Nucleation of superconductivity in a film in a stepped magnetic field

The linearized Ginzburg–Landau operator H = −∂²/∂x² + (−i∂/∂y − A(x))² + V(x) acts in the continuum strip, with ∂ψ/∂x = 0 at x = 0 and ∂ψ/∂x = 0 at x = 1.5. The field B = A′ is 0 for 0 < x < 0.5 and 2 for 0.5 < x < 1.5, and A(0) = 0. V is 0.5 for 0.5 < x < 1.5, and otherwise 0. Enclose E, the bottom of the spectrum.

Bounds are rounded outwards (lower ones down, upper ones up), and the least values of G and the parabolas' minima are rounded down. Gaps come from the printed numbers.

Here A = 0 and 2x − 1 in turn. For ψ = e^(iky)f(x), the potential for f is (A − k)² + V, with lowest level E(k).

From above, take f = 63 − 4x − 4x² on 0 < x < 1.5.
x | ∫f² | ∫f′² | ∫Af² | ∫A²f²
0 to 0.5 | 57053/30 | 56/3 | 0 | 0
0.5 to 1.5 | 45008/15 | 448/3 | 41744/15 | 373696/105
The best k is ⟨A⟩ ≈ 0.56768, with energy 0.03427 + 0.72599 − 0.32226 + 0.30603 (the last from V), so E ≤ 0.745.

At k = 0.5, for any continuous F, expanding ∫(f′ + Ff)² ≥ 0 bounds E(k) by the least of G = F′ − F² + (A − 0.5)² + V.
x | F | G | least
0 to 0.25 | 0.36x | 0.61 − 0.1296x² | 0.601
0.25 to 0.5 | 0.36x | 0.61 − 0.1296x² | 0.577
0.5 to 0.75 | 0.12 + 0.12x | 2.8556 − 6.0288x + 3.9856x² | 0.575
0.75 to 1 | 0.12 + 0.12x | 2.8556 − 6.0288x + 3.9856x² | 0.575
1 to 1.25 | 0.36 − 0.12x | 2.5004 − 5.9136x + 3.9856x² | 0.572
1.25 to 1.5 | 1.31 − 0.88x | 0.1539 − 3.6944x + 3.2256x² | 0.575
The boundary terms have the right sign, as F(0) = 0 ≥ 0 and F(1.5) = −0.01 ≤ 0, so E(0.5) ≥ 0.572, against an uncertified estimate of 0.735.

A ranges from 0 to 2, and beyond those k the potential only rises. In between, E(k) − k² is a minimum of functions linear in k, so it's concave and lies above its chords. Fine step potentials bound E(k) at each node:
k | E(k) ≥ | parabola below E back to the last node (rounded) | its minimum
0 | 0.928 | – | –
0.5 | 0.735 | k² − 0.8860k + 0.9280 | 0.731 at 0.44
0.7 | 0.756 | k² − 1.0950k + 1.0325 | 0.732 at 0.55
2 | 2.135 | k² − 1.6392k + 1.4135 | 0.741 at 0.82
The weakest stretch, 0 to 0.5, gives E ≥ 0.731.

Finite elements at k = 0.522 give E ≤ 0.73511. Adding nodes where the bound is weakest, with each E(k) bounded to five places:
nodes | weakest k | lower | gap/max abs(B) | seconds
2 | 0.70 | 0.44 | 0.15 | 0.03
4 | 0.44 | 0.7321 | 0.0015 | 0.05
7 | 0.53 | 0.73498 | 6.5e-5 | 0.08
With 7 nodes, the parabolas stay above the unrounded upper bound outside [0.5, 0.55], so any minimizing k lies there.

At k = 0.522, ⟨x⟩ ≈ 0.65, ⟨(A − k)²⟩ ≈ 0.385 and E″ ≈ 1.4, and the regions hold 0.4176 and 0.5824 of the state (uncertified).